Casimir inequalities for a spin-(3/2, 3/2, ½) Heisenberg strip with three sites, two triangles and five squares per cell

Each cell n ∈ ℤ has spins aₙ, bₙ and cₙ of lengths 3/2, 3/2 and ½ (ħ = 1), and

H = Σₙ [aₙ·bₙ + aₙ·cₙ + cₙ·bₙ₊₁ + aₙ·aₙ₊₁ + bₙ·bₙ₊₁ + bₙ·aₙ₊₁ + cₙ·cₙ₊₁].

Bound the ground-state energy per cell, e, in exact rationals by adding angular momenta.

Bounds are rounded outwards (lower ones down, upper ones up), but a fraction's decimal after ≈ is rounded to the nearest. The gap and percentages come from the printed bounds, and the one after “at most” is rounded up.

Averaged over n, let x = ⟨aₙ·bₙ⟩, y = ⟨aₙ·cₙ + cₙ·bₙ₊₁⟩/2, z = ⟨aₙ·aₙ₊₁ + bₙ·bₙ₊₁⟩/2, u = ⟨bₙ·aₙ₊₁⟩ and v = ⟨cₙ·cₙ₊₁⟩, so that e = x + 2y + 2z + u + v. A block here is two groups of spins, with one coupling inside each and one between them. The pairs in a group of total length A add up to [A(A + 1) − Σs(s + 1)]/2, and groups of lengths A ≥ B have a scalar product in [−B(A + 1), AB]. A block's lowest level, averaged over its images under the lattice's symmetries, is a linear inequality on the means, and a linear program combines these.

Single bonds give x ≥ −15/4, y ≥ −5/4, z ≥ −15/4, u ≥ −15/4 and v ≥ −3/4, so e ≥ −15/4 − 5/2 − 15/2 − 15/4 − 3/4 = −73/4 = −18.25.

Blocks of three spins:
- (a₁ + b₁ + a₂)² ≥ 3/4 (spin ½ or more) puts its three pairs' sum at or above (3/4 − 3×15/4)/2, so x + z + u ≥ −21/4 (the last optimum had −45/4).
- With a₁ + a₂ of length 0, 1, 2 or 3, 2 b₁·(a₁ + a₂) + 5 a₁·a₂ is at least 0 − 75/4 = −75/4, −5 − 55/4 = −75/4, −9 − 15/4 = −51/4 or −12 + 45/4 = −3/4, so 2x + 5z + 2u ≥ −75/4 (was −135/4).
- c₁·(a₁ + b₂) ≥ −½×(3 + 1), so y ≥ −1 (was −5/4).
- c₂·(c₁ + a₂) ≥ −½×(2 + 1), so y + v ≥ −3/2 (was −2).
Then e = (1/3)(x + z + u) + (1/3)(2x + 5z + 2u) + y + (y + v) ≥ −7/4 − 25/4 − 1 − 3/2 = −21/2 = −10.5. An optimal point is x = −3/4, y = −1, z = −11/4, u = −7/4, v = −1/2.

Blocks of four spins:
- With b₁ + a₂ of length 0, 1, 2 or 3, (a₁ + b₂)·(b₁ + a₂) + 2 b₁·a₂ is at least 0 − 15/2 = −15/2, −4 − 11/2 = −19/2, −8 − 3/2 = −19/2 or −12 + 9/2 = −15/2, so x + z + u ≥ −19/4 (was −21/4).
- a₂·(a₁ + c₂ + a₃) ≥ −3/2×(7/2 + 1), so y + 2z ≥ −27/4.
- c₁·(a₁ + b₂ + c₂) ≥ −½×(7/2 + 1), so 2y + v ≥ −9/4 (was −5/2).
- c₂·(c₁ + a₂ + c₃) ≥ −½×(5/2 + 1), so y + 2v ≥ −7/4 (was −2).
Then e = (x + z + u) + (1/2)(y + 2z) + (2/3)(2y + v) + (1/6)(y + 2v) ≥ −19/4 − 27/8 − 3/2 − 7/24 = −119/12 ≈ −9.9167. An optimal point is x = −13/12, y = −11/12, z = −35/12, u = −3/4, v = −5/12.

Blocks of five spins:
- c₂·(c₁ + a₂ + b₃ + c₃) ≥ −½×(4 + 1), so y + v ≥ −5/4 (was −4/3).
Then e = (x + z + u) + (1/2)(y + 2z) + (1/2)(y + v) + (1/2)(2y + v) ≥ −19/4 − 27/8 − 5/8 − 9/8 = −79/8 = −9.875. An optimal point is x = −9/8, y = −1, z = −23/8, u = −3/4, v = −1/4. Such blocks of six gain nothing in x, y, z, u and v alone.

Bring in the uncoupled p = ⟨aₙ·bₙ₊₁⟩, q = ⟨bₙ·aₙ₊₂⟩ and r = ⟨aₙ·aₙ₊₂ + bₙ·bₙ₊₂⟩/2, which must cancel in the end:
- With a₁ + b₁ + b₂ + a₃ of length 0, 1, 2, 3, 4, 5 or 6, 8 a₂·(a₁ + b₁ + b₂ + a₃) + 3 (a₁·b₁ + a₁·b₂ + a₁·a₃ + b₁·b₂ + b₁·a₃ + b₂·a₃) is at least −45/2, −79/2, −99/2, −105/2, −105/2, −99/2 or −87/2, so 11x + 19z + 11u + 3p + 3q + 3r ≥ −105/2.
- With a₁ + b₁ of length 0, 1, 2 or 3, −4 a₃·(a₁ + b₁) + 3 a₁·b₁ is at least 0 − 45/4 = −45/4, −6 − 33/4 = −57/4, −12 − 9/4 = −57/4 or −18 + 27/4 = −45/4, so 3x − 4q − 4r ≥ −57/4.
- With a₁ + a₃ of length 0, 1, 2 or 3, 2 a₂·(a₁ + a₃) + a₁·a₃ is at least 0 − 15/4 = −15/4, −5 − 11/4 = −31/4, −9 − 3/4 = −39/4 or −12 + 9/4 = −39/4, so 4z + r ≥ −39/4.
- With b₂ + a₃ of length 0, 1, 2 or 3, −4 a₁·(b₂ + a₃) + 3 b₂·a₃ is at least 0 − 45/4 = −45/4, −6 − 33/4 = −57/4, −12 − 9/4 = −57/4 or −18 + 27/4 = −45/4, so 3u − 4p − 4r ≥ −57/4.
- a₁·b₂ ≤ 3/2×3/2, so p ≤ 9/4.
- b₁·a₃ ≤ 3/2×3/2, so q ≤ 9/4.
Then e = (26/331)(11x + 19z + 11u + 3p + 3q + 3r) + (15/331)(3x − 4q − 4r) + (2y + v) + (42/331)(4z + r) + (15/331)(3u − 4p − 4r) − (18/331)p − (18/331)q ≥ −1365/331 − 855/1324 − 9/4 − 819/662 − 855/1324 − 81/662 − 81/662 = −12111/1324 ≈ −9.1473. An optimal point is x = −1113/1324, y = −1, z = −3453/1324, u = −1113/1324, v = −1/4, p = 9/4, q = 9/4, r = 903/1324.

All two-group blocks of up to six among seven consecutive spins (ordered a₁, b₁, c₁, a₂, …), with 12 unknowns, give e ≥ −8.8034 from 12 inequalities, a separate certificate that is not printed. The uncoupled p, q and r were picked with hindsight, by trying subsets of the means in this program's certificate.

From above, take products of blocks in which two groups at full length are coupled to their least total spin. The projection theorem gives the moments, and a bond between blocks has their product. Periods of 1, 2 and 3 cells were searched.
- Single spins, repeated every two cells: point a₁, b₂, c₂ up and b₁, c₁, a₂ down. Then x = −9/4, y = −3/4, z = −9/4, u = 9/4 and v = −1/4, so e ≤ −25/4 = −6.25.
- Pairs: nothing lower was found.
- Up to four spins, repeated every two cells: couple a₁ + b₂ + c₂ (spin 7/2) with a₂ to total spin 2, pointing up, so that, for example, ⟨a₁·a₂⟩ = −81/28, ⟨a₂·c₂⟩ = −27/28, ⟨aᶻ₁⟩ = 9/7, ⟨cᶻ₂⟩ = 3/7 and ⟨aᶻ₂⟩ = −1; point b₁, c₁ down. Then x = (−27/14 − 81/28)/2 = −135/56, y = (−3×9/14 − 27/28)/4 = −81/112, z = (−81/28 − 9/7 − 2×27/14)/4 = −225/112, u = (3/2 + 81/49)/2 = 309/196 and v = −3/14, so e ≤ −2553/392 ≈ −6.5128.

Numerically, locally translation-invariant density matrices on 7 spins certify e ≥ −8.787 (1 s for the best cluster tried), and a matrix-product state of bond dimension 32 certifies e ≤ −7.985 (2 s). The gap between the rational bounds −8.8034 (from all two-group blocks) and −2553/392 is 2.29, about 29% of |e| ≈ 7.985. By the numerical bounds, the rational lower bound's own error is at most 36% of that gap.

The matrix-product state has x = −1.5197, y = −0.8982, z = −2.2904, u = 0.1517, v = −0.2403, p = 1.8671, q = 0.6751 and r = 0.9831 (uncertified). Its excess over −12111/1324, which includes its own error, is the sum of each inequality's slack times its multiplier:

inequality | slack | multiplier | product
11x + 19z + 11u + 3p + 3q + 3r ≥ −105/2 | 4.5103 | 26/331 | 0.3543
3x − 4q − 4r ≥ −57/4 | 3.0581 | 15/331 | 0.1386
2y + v ≥ −9/4 | 0.2133 | 1 | 0.2133
4z + r ≥ −39/4 | 1.5715 | 42/331 | 0.1994
3u − 4p − 4r ≥ −57/4 | 3.3043 | 15/331 | 0.1497
p ≤ 9/4 | 0.3829 | 18/331 | 0.0208
q ≤ 9/4 | 1.5749 | 18/331 | 0.0856

These products, from the rounded means, add up to 1.1617.

With coupling J on the v bonds, e = x + 2y + 2z + u + Jv. Keep to coupled pairs. Other blocks then matter too:
- a₂·(a₁ + a₃) ≥ −3/2×(3 + 1), so z ≥ −3.

J | optimal x, y, z, u, v | e ≥
0 to 3/2 | −3/4, −1, −23/8, −9/8, −1/4 | −77/8 − (1/4)J
3/2 to 4 | −3/4, −3/4, −3, −1, −1/2 | −37/4 − (1/2)J